Casimir bounds for a Heisenberg magnet on a tree of nine sites

Site i has spin sᵢ and spin vector Sᵢ (ħ = 1). Enclose the lowest eigenvalue E₀ of
  (a) H = 3S₁·S₂ + 3S₂·S₃ + S₃·S₄ − S₄·S₅ + 3S₅·S₆ + 3S₅·S₇ + 3S₇·S₈ + S₈·S₉, with all spins 1/2
  (b) H = 2S₁·S₂ + 2S₂·S₃ + 3S₃·S₄ + S₄·S₅ + S₅·S₆ + S₅·S₇ + 2S₇·S₈ + 2S₈·S₉, with all spins 3/2
  (c) H = 4S₁·S₂ + 4S₂·S₃ + 4S₃·S₄ + 5S₄·S₅ + 5S₅·S₆ + 4S₅·S₇ + 3S₇·S₈ + 3S₈·S₉, with all spins 1/2

Bounds are rounded outwards (lower ones down, upper ones up). Percentages come from the rounded numbers as printed.

(a) Giving each term its own lowest eigenvalue, E₀ ≥ −13. Larger blocks can do better, and the addition of angular momenta solves some of them.

If the spins of two groups of sites add up to p ≥ q, the scalar product of their spin vectors is at least −q(p + 1). Allowing stars (a site with some of its neighbours), write H as the sum of the left sides in
  −S₄·S₅ ≥ −1/4
  S₃·S₄ ≥ −(1/2)·(3/2) = −3/4
  2S₇·S₈ ≥ −2·(1/2)·(3/2) = −3/2
  3S₂·(S₁ + S₃) ≥ −3·(1/2)·2 = −3
  3S₅·(S₆ + S₇) ≥ −3
  S₈·(S₇ + S₉) ≥ −(1/2)·2 = −1
The shared terms add up: 2 + 1 = 3 for S₇·S₈. So E₀ ≥ −19/2 = −9.5.

For an upper bound, take 4a − 3b + 2c, where a = (1,2)(3,4)(5,6)(7,8), b = (1,4)(2,3)(5,6)(7,8), c = (1,2)(3,4)(5,7)(6,8) are products of singlets (↑↓ − ↓↑)/√2, with the free spin up. Between two of them, Sᵢ·Sⱼ is −3/4 or 3/4 times the overlap if their bonds link i to j in an odd or even number of steps, and otherwise 0. So
  ⟨a|H|a⟩ = (3/4)(−3 − 1 − 3 − 3) = −15/2
  ⟨a|b⟩ = −1/2, ⟨a|H|b⟩ = (−3/8)(−3 − 3 − 1 − 3 − 3) = 39/8
  ⟨a|c⟩ = 1/2, ⟨a|H|c⟩ = (3/8)(−3 − 1 − 3 − 3 − 3) = −39/8
  ⟨b|H|b⟩ = (3/4)(−3 − 3 − 3) = −27/4
  ⟨b|c⟩ = −1/4, ⟨b|H|c⟩ = (−3/16)(−3 − 3 − 1 − 3 − 3 − 3) = 3
  ⟨c|H|c⟩ = (3/4)(−3 − 1 − 3) = −21/4
and ⟨H⟩ = [16·(−15/2) − 24·(39/8) + 16·(−39/8) + 9·(−27/4) − 12·3 + 4·(−21/4)]/[16 − 24·(−1/2) + 16·(1/2) + 9 − 12·(−1/4) + 4] = −1731/208 ≤ −8.3221.

Hence −9.5 ≤ E₀ ≤ −8.3221, a gap of 14% of the trial energy's depth below the spectrum's mean (at 0). Numerically (uncertified) E₀ ≈ −8.5399, so the lower bound has 82% of the slack.

(b) Term by term, E₀ ≥ −105/2.

Allowing stars, write H as the sum of the left sides in
  2S₁·S₂ ≥ −2·(3/2)·(5/2) = −15/2
  S₃·S₄ ≥ −(3/2)·(5/2) = −15/4
  2S₃·(S₂ + S₄) ≥ −2·(3/2)·4 = −12
  S₅·(S₄ + S₆ + S₇) ≥ −(3/2)·(11/2) = −33/4
  2S₈·(S₇ + S₉) ≥ −12
Here 1 + 2 = 3 for S₃·S₄. So E₀ ≥ −87/2 = −43.5.

For an upper bound, take the state with
  S₁ + S₃ (spin 3) and S₂ + S₄ (spin 3) coupled to spin 0, with scalar product −12
  S₇ + S₉ (spin 3) and S₈ coupled to spin 3/2 up, with scalar product −6 and ⟨S₇ᶻ⟩ = ⟨S₉ᶻ⟩ = 6/5, ⟨S₈ᶻ⟩ = −9/10
  S₅ᶻ = −3/2, S₆ᶻ = 3/2
In a group of sites at its largest spin p, Sᵢ acts as sᵢ/p times the group's spin, and an inner bond gives sᵢsⱼ. The moments follow from a rule: if spins p and q are coupled to total spin S with Sᶻ = S, the first has the mean z component [S(S+1) + p(p+1) − q(q+1)]/(2S + 2). A bond between separate factors of the state gives ⟨Sᵢᶻ⟩⟨Sⱼᶻ⟩. This gives ⟨H⟩ = 2·(−3) + 2·(−3) + 3·(−3) + (−3/2)·(3/2) + (−3/2)·(6/5) + 2·(−3) + 2·(−3) = −37.05.

Hence −43.5 ≤ E₀ ≤ −37.05, a gap of 17% of the trial energy's depth below the spectrum's mean (at 0).

(c) Term by term, E₀ ≥ −24.

Allowing stars, write H as the sum of the left sides in
  4S₁·S₂ ≥ −4·(1/2)·(3/2) = −3
  4S₃·(S₂ + S₄) ≥ −4·(1/2)·2 = −4
  S₅·(S₄ + S₆) ≥ −1
  4S₅·(S₄ + S₆ + S₇) ≥ −4·(1/2)·(5/2) = −5
  3S₈·(S₇ + S₉) ≥ −3·(1/2)·2 = −3
Here 1 + 4 = 5 for S₄·S₅, S₅·S₆. So E₀ ≥ −16.

For an upper bound, take 4a − 3b + 2c + 2d, where a = (1,2)(3,4)(5,6)(7,8), b = (1,2)(3,4)(5,7)(8,9), c = (1,2)(3,6)(4,5)(8,9), d = (1,4)(2,3)(5,6)(8,9). Between two of them, Sᵢ·Sⱼ is −3/4 or 3/4 times the overlap if their bonds link i to j in an odd or even number of steps, and otherwise 0. So
  ⟨a|H|a⟩ = (3/4)(−4 − 4 − 5 − 3) = −12
  ⟨a|b⟩ = −1/4, ⟨a|H|b⟩ = (−3/16)(−4 − 4 − 5 − 4 − 3 − 3) = 69/16
  ⟨a|c⟩ = 1/4, ⟨a|H|c⟩ = (3/16)(−4 − 4 − 5 − 5 − 3 − 3) = −9/2
  ⟨a|d⟩ = 1/4, ⟨a|H|d⟩ = (3/16)(−4 − 4 − 4 − 5 − 3 − 3) = −69/16
  ⟨b|H|b⟩ = (3/4)(−4 − 4 − 4 − 3) = −45/4
  ⟨b|c⟩ = −1/4, ⟨b|H|c⟩ = (−3/16)(−4 − 4 − 5 − 5 − 4 − 3) = 75/16
  ⟨b|d⟩ = −1/4, ⟨b|H|d⟩ = (−3/16)(−4 − 4 − 4 − 5 − 4 − 3) = 9/2
  ⟨c|H|c⟩ = (3/4)(−4 − 5 − 3) = −9
  ⟨c|d⟩ = 1/4, ⟨c|H|d⟩ = (3/16)(−4 − 4 − 4 − 5 − 5 − 3) = −75/16
  ⟨d|H|d⟩ = (3/4)(−4 − 5 − 3) = −9
and ⟨H⟩ = [16·(−12) − 24·(69/16) + 16·(−9/2) + 16·(−69/16) + 9·(−45/4) − 12·(75/16) − 12·(9/2) + 4·(−9) + 8·(−75/16) + 4·(−9)]/[16 − 24·(−1/4) + 16·(1/4) + 16·(1/4) + 9 − 12·(−1/4) − 12·(−1/4) + 4 + 8·(1/4) + 4] = −303/22 ≤ −13.7727.

Hence −16 ≤ E₀ ≤ −13.7727, a gap of 16% of the trial energy's depth below the spectrum's mean (at 0). Numerically E₀ ≈ −14.5042, so the lower bound has 67% of the slack.